Three lower bounds compared for a hindered plane rotor

(a) A plane rotor has H = −d²/dθ² + V with V = (1/20) cos θ + (1/10) cos 2θ, on 2π-periodic functions and in units of its rotational constant. E₀ is its lowest energy. Bound E₀ by a solvable potential, by a factorization and by Temple's inequality.
(b) As in (a), with V = (1/20) cos θ + (1/2) cos 2θ.

Bounds are rounded outwards (lower ones down, upper ones up). Gaps, percentages and ratios of misses come from the rounded numbers as printed.

(a) The ground state has no node, so work among states even in θ. With c = cos θ ∈ [−1, 1], V = c²/5 + c/20 − 1/10.

Without V, level n is n². Since
  V + 5/48 = c²/5 + c/20 + 1/240 = (1/5)(c + 1/8)² + 1/960 ≥ 0
min–max gives E₀ ≥ −5/48.

For real W(θ), integrating ‖ψ′ + Wψ‖² by parts gives H = A†A + U, with A = d/dθ + W and U = V + W′ − W². As A†A ≥ 0, E₀ ≥ inf U, and a number lies under U if the difference can be written with no negative term. With W = (bc + a) sin θ, U = b²c⁴ + 2abc³ + (a² − b² + 2b + 1/5)c² + (−2ab + a + 1/20)c − a² − b − 1/10, and inf U is largest near a = −0.0450 and b = −0.0994. For W = (−c/10 − 7/150) sin θ,
  W′ = −c²/5 − 7c/150 + 1/10 and W² = −c⁴/100 − 7c³/750 + 44c²/5625 + 7c/750 + 49/22500
  U = c⁴/100 + 7c³/750 − 44c²/5625 − 3c/500 − 49/22500
  U + 3/500 = (1/100)(c² + 7c/15 − 3/5)² + (1/500)(c − 1/10)² + 91/450000 ≥ 0
so E₀ ≥ −3/500 = −0.006.

Let E₁ be the next level in this sector. Without V, level n is n². Since
  V + 1/8 = c²/5 + c/20 + 1/40 = (1/5)(c + 1/8)² + 7/320 ≥ 0
min–max gives E₁ ≥ 1 − 1/8 = 7/8. If E₁ ≥ ρ, then (H − E₀)(H − ρ) ≥ 0, so a state of mean energy η < ρ and variance σ² gives Temple's bounds η − σ²/(ρ − η) ≤ E₀ ≤ η.

For ψ = 1, (H + 1/10)ψ = c²/5 + c/20. Averaging over the normalized measure, ⟨cⁿ⁺²⟩/⟨cⁿ⟩ = (n + 1)/(n + 2) and odd moments vanish, so ⟨c²⟩ = 1/2 and ⟨c⁴⟩ = 3/8. Then
  (ψ, (H + 1/10)ψ) = ⟨c²/5 + c/20⟩ = 1/10
  ‖(H + 1/10)ψ‖² = ⟨c⁴/25 + c³/50 + c²/400⟩ = 3/200 + 1/800 = 13/800
so η = −1/10 + 1/10 = 0 and σ² = 13/800 − (1/10)² = 1/160. Thus E₀ ≥ −(1/160)/(7/8) = −1/140 > −0.0072.

So −0.0060 ≤ E₀ ≤ 0.0000, a gap of 5.9% of the zero-point energy (0.101). Numerically (uncertified) E₀ ≈ −0.00241. On the same scale the lower bounds −0.1042, −0.0060 and −0.0072 miss it by 101%, 3.6% and 4.7%, and the upper by 2.4%. Here the factorization comes 0.00479/0.00359 ≈ 1.3 times closer than Temple's inequality.

(b) With c = cos θ ∈ [−1, 1], V = c² + c/20 − 1/2.

Without V, level n is n². Since
  V + 13/25 = c² + c/20 + 1/50 = (c + 1/40)² + 31/1600 ≥ 0
min–max gives E₀ ≥ −13/25.

With W = (bc + a) sin θ, U = b²c⁴ + 2abc³ + (a² − b² + 2b + 1)c² + (−2ab + a + 1/20)c − a² − b − 1/2, and inf U is largest near a = −0.0316 and b = −0.474. For W = (−c/2 − 1/30) sin θ,
  W′ = −c² − c/30 + 1/2 and W² = −c⁴/4 − c³/30 + 56c²/225 + c/30 + 1/900
  U = c⁴/4 + c³/30 − 56c²/225 − c/60 − 1/900
  U + 1/15 = c⁴/4 + c³/30 − 56c²/225 − c/60 + 59/900 = (1/4)(c² + c/15 − 1/2)² + 11/3600 ≥ 0
so E₀ ≥ −1/15 > −0.067.

Without V, level n is n². Since
  V + 13/25 = c² + c/20 + 1/50 = (c + 1/40)² + 31/1600 ≥ 0
min–max gives E₁ ≥ 1 − 13/25 = 12/25 > 9/20.

For ψ = 1, (H + 1/2)ψ = c² + c/20. Averaging over the normalized measure, ⟨cⁿ⁺²⟩/⟨cⁿ⟩ = (n + 1)/(n + 2) and odd moments vanish, so ⟨c²⟩ = 1/2 and ⟨c⁴⟩ = 3/8. Then
  (ψ, (H + 1/2)ψ) = ⟨c² + c/20⟩ = 1/2
  ‖(H + 1/2)ψ‖² = ⟨c⁴ + c³/10 + c²/400⟩ = 3/8 + 1/800 = 301/800
so η = −1/2 + 1/2 = 0 and σ² = 301/800 − (1/2)² = 101/800. Thus E₀ ≥ −(101/800)/(9/20) = −101/360 > −0.281.

So −0.067 ≤ E₀ ≤ 0.000, a gap of 14% of the zero-point energy (0.469). Numerically (uncertified) E₀ ≈ −0.0319. On the same scale the lower bounds −0.520, −0.067 and −0.281 miss it by 104%, 7.5% and 53%, and the upper by 6.8%. Here the factorization comes 0.2491/0.0351 ≈ 7.1 times closer than Temple's inequality.